Weighted cluster bounds for the extended Hubbard model on the strained honeycomb lattice at n = 1/2

Spin-½ electrons move on an infinite two-dimensional lattice with sites A and B in each cell. Each cell's bonds, with the far end's cell offset in brackets, are of two types:
  α (zigzag chains): B–A(1,0), B–A(0,1), with t = 1
  β (between chains): A–B, with t = 2
Each site has three bonds.

  H = Σ_bonds [−t T_ij + V n_i n_j] + Σ_sites U d_i,

with T_ij = Σ_σ (c†_iσ c_jσ + h.c.), n_i = n_i↑ + n_i↓ and d_i = n_i↑ n_i↓. Here V = 0.5 and U = 5. There are n = 1/2 electrons per site, or 1 per cell, and e is the ground-state energy per site. How well do clusters of 2 to 8 sites bound e from below?

Bounds are rounded outwards (lower ones down, upper ones up), and levels are rounded down unless marked “about”. Unless stated otherwise, gaps and percentages come from the printed numbers.

Single bonds. Sharing each site's terms equally among its bonds writes H − μ Σ n_i, with μ = −3, as a sum of two-site operators h.
  α, 2 per cell: h = −T_12 + 0.5 n_1 n_2 + (5/3)(d_1 + d_2) + (n_1 + n_2). Its covalent and even ionic singlets form [[2.5, −2], [−2, 11/3]]. With N = 0 to 4 electrons the lowest levels are 0, 0, 1, 14/3 and 28/3.
  β, 1 per cell: h = −2 T_12 + 0.5 n_1 n_2 + (5/3)(d_1 + d_2) + (n_1 + n_2). Its covalent and even ionic singlets form [[2.5, −4], [−4, 11/3]]. The levels are 0, −1, 37/12 − (1/12)√2353 ≥ −0.9590, 11/3 and 28/3.
A cell has ⟨Σ n_i⟩ = 1, so e ≥ [2 × (0) − 1 − 3]/2 = −2.0000.

Upper bounds come from trial states. Uncorrelated sites, filled at random so as to minimize just the on-site terms, have energy 0.1875. A Hartree–Fock state in a doubled cell (local spins up to 0.18, hardly any net spin) gives e ≤ −1.1154. Separate strips holding 8/9 of the bonds, in matrix-product states of bond dimension 120, give e ≤ −1.1236. A gap is the distance from a lower bound to −1.1236, relative to the energy 0.1875 + 1.1236 = 1.3111 gained over the uncorrelated sites.

Anderson's clusters. Averaging a ground state over the lattice's symmetries keeps its energy and gives equivalent terms equal means. All sites are equivalent. So if a cluster operator h has the same total coefficient, for each type of term, as one cell of H − μ Σ n_i, then 2e − μ = ⟨h⟩, which is at least the lowest level λ of h over all sectors of particle number and Sᶻ. Each bound has its own best μ, and a cluster's means refer to a mixture of the lowest states of h with the right density. The table gives the lower bound on e when each total is shared equally, and when the shares are optimized. Sites are named by position, so B10 is site B of cell (1,0).
row | sites | shape | bonds | largest sector | equal weights | optimized | gap | seconds
(a) | A00 B00 A01 | path | 1α 1β | 9 | −1.7781 | −1.7041 | 44% | <0.1
(b) | A00 B00 A01 B01 | path | 1α 2β | 36 | −1.8660 | −1.6840 | 43% | <0.1
(c) | A00 B00 A01 A10 | star | 2α 1β | 36 | −1.9435 | −1.6680 | 42% | <0.1
(d) | A01 B01 A10 B10 A11 | path | 2α 2β | 100 | −1.6121 | −1.5792 | 35% | 0.1
(e) | A00 B00 A01 B01 A10 | tree | 2α 2β | 100 | −1.6218 | −1.5086 | 29% | 0.2
(f) | B00 A01 B01 A10 B10 A11 | 6-ring | 4α 2β | 400 | −1.5353 | −1.4324 | 24% | 0.2
(g) | A01 B01 A02 B10 A11 B11 | tree | 3α 2β | 400 | −1.6117 | −1.4557 | 25% | 0.4
(h) | A00 B00 A01 B01 A10 B10 A11 | 6-ring, one dangling site | 4α 3β | 1225 | −1.3904 | −1.3573 | 18% | 0.9
(i) | A01 B01 A02 B02 B10 A11 B11 | tree | 3α 3β | 1225 | −1.5381 | −1.4254 | 23% | 2
(j) | A00 B00 A01 B01 A10 B10 A11 B11 | 6-ring, two dangling sites | 4α 4β | 4900 | −1.4172 | −1.3335 | 16% | 3
(k) | A01 B01 A02 A10 B10 A11 B11 A20 | tree | 4α 3β | 4900 | −1.5709 | −1.4149 | 22% | 9
With equal weights (b), (c), (i), (j) and (k) each lose to some smaller cluster. Optimized, (h) with 7 sites beats every equal-weight row.

Number the sites as listed, from 1. Row (a) has bonds α 23, β 12. Its optimized weights, at μ = −2.14, round to
  h = −2 T_23 − 2 T_12 + 2.3 d_1 + 5.53 d_2 + 2.17 d_3 + n_2 n_3 + 0.5 n_1 n_2 + 1.11 n_1 + 2.19 n_2 + 0.98 n_3.
With 0, 1, 2, … electrons the lowest levels are about 0.00, −1.269, −1.267, 1.06, 4.53, 12.71, 24.56. The proved minimum gives e ≥ [−1.2694 − 2.14]/2 = −1.7047. A separate certificate, not shown, has less rounded coefficients, and its own minimum over all particle numbers gives −1.7041.

Row (e) has bonds α 23 25, β 12 34. Its optimized weights, at μ = −0.75, round to
  h = −1.35 T_23 − 0.65 T_25 − 0.73 T_12 − 1.27 T_34 + 0.9 d_1 + 4.79 d_2 + 2.94 d_3 + 0.8 d_4 + 0.57 d_5 + 0.43 n_2 n_3 + 0.57 n_2 n_5 + 0.93 n_1 n_2 − 0.43 n_3 n_4 − 0.4 n_1 + 0.18 n_2 + 1.19 n_3 + 0.77 n_4 − 0.24 n_5.
The levels are about 0.00, −1.53, −2.266, −2.268, −2.17, −1.80, −1.18, 0.98, 3.74, 9.68, 19.00. The proved minimum gives e ≥ [−2.2680 − 0.75]/2 = −1.5090. A separate certificate with less rounded coefficients gives −1.5086.

Row (f) has bonds α 12 14 36 56, β 23 45. Its optimized weights, at μ = −1.1, round to
  h = −2(T_12 + T_14 + T_36 + T_56)/4 − 2(T_23 + T_45)/2 + 1.92(d_1 + d_6)/2 + 8.08(d_2 + d_3 + d_4 + d_5)/4 + (n_1 n_2 + n_1 n_4 + n_3 n_6 + n_5 n_6)/4 + 0.5(n_2 n_3 + n_4 n_5)/2 − 0.15(n_1 + n_6)/2 + 2.35(n_2 + n_3 + n_4 + n_5)/4.
The levels are about 0.00, −0.97, −1.725, −1.765, −1.63, −1.09, −0.27, 1.47, 3.45, 7.12, 10.98, 15.62, 20.40. The proved minimum gives e ≥ [−1.7650 − 1.1]/2 = −1.4325. A separate certificate with less rounded coefficients gives −1.4324.

Row (j) has bonds α 23 25 47 67, β 12 34 56 78. In its certificate, at μ = −0.9, h is the sum over rows of the coefficient times the average of the operators.
operators | equal share | mean at equal shares (uncertified) | optimized coefficient, rounded
T_ij on β bonds, total −2:
  T_12, T_78 | 1/2 | 1.09 | −0.57
  T_34, T_56 | 1/2 | 0.43 | −1.43
d_i, total 10:
  d_1, d_8 | 1/4 | 0.02 | 0.64
  d_2, d_7 | 1/4 | 0.10 | 4.08
  d_3, d_4, d_5, d_6 | 1/2 | 0.01 | 5.28
n_i n_j on β bonds, total 0.5:
  n_1 n_2, n_7 n_8 | 1/2 | 0.21 | 0.69
  n_3 n_4, n_5 n_6 | 1/2 | 0.12 | −0.19
n_i, total 1.8:
  n_1, n_8 | 1/4 | 0.48 | −0.08
  n_2, n_7 | 1/4 | 0.73 | 0.12
  n_3, n_4, n_5, n_6 | 1/2 | 0.40 | 1.76
The terms that leave no choice add −2(T_23 + T_25 + T_47 + T_67)/4 + (n_2 n_3 + n_2 n_5 + n_4 n_7 + n_6 n_7)/4.
The levels are about 0.00, −0.87, −1.57, −1.762, −1.768, −1.732, −1.49, −1.21, −0.84, 0.15, 1.36, 3.39, 5.71, 8.31, 11.39, 15.42, 19.60. The proved minimum gives e ≥ [−1.7682 − 0.9]/2 = −1.3341. A separate certificate with less rounded coefficients gives −1.3335. Equal weights let ⟨T_12⟩ exceed ⟨T_34⟩ by 0.66, and the optimum brings both to about 0.87.

Reweighting (j) gains 0.0837, or 29% of its gap at equal weights. By the unrounded bounds of separate runs, reweighting only d_i gives 77% of that gain, only n_i gives 64%, only T_ij gives 55% and only n_i n_j gives 10%. Reweighting all but d_i gives 80%, all but n_i gives 89%, all but T_ij gives 82% and all but n_i n_j gives 97%.

The gap 0.2099 of (j) splits among the terms of H by the difference of their uncertified means:
term | coefficient per site | mean in the bound | in the best trial state | part of the gap
T_ij on α bonds | −1 | 0.7097 | 0.4257 | 0.284
T_ij on β bonds | −1 | 0.8696 | 0.9270 | −0.057
d_i | 5 | 0.0250 | 0.0193 | −0.029
n_i n_j on α bonds | 0.5 | 0.1750 | 0.2188 | 0.022
n_i n_j on β bonds | 0.25 | 0.1342 | 0.0931 | −0.010

Result: −1.3335 ≤ e ≤ −1.1236, a gap of 16%. The lower bound comes from the separate certificate for row (j).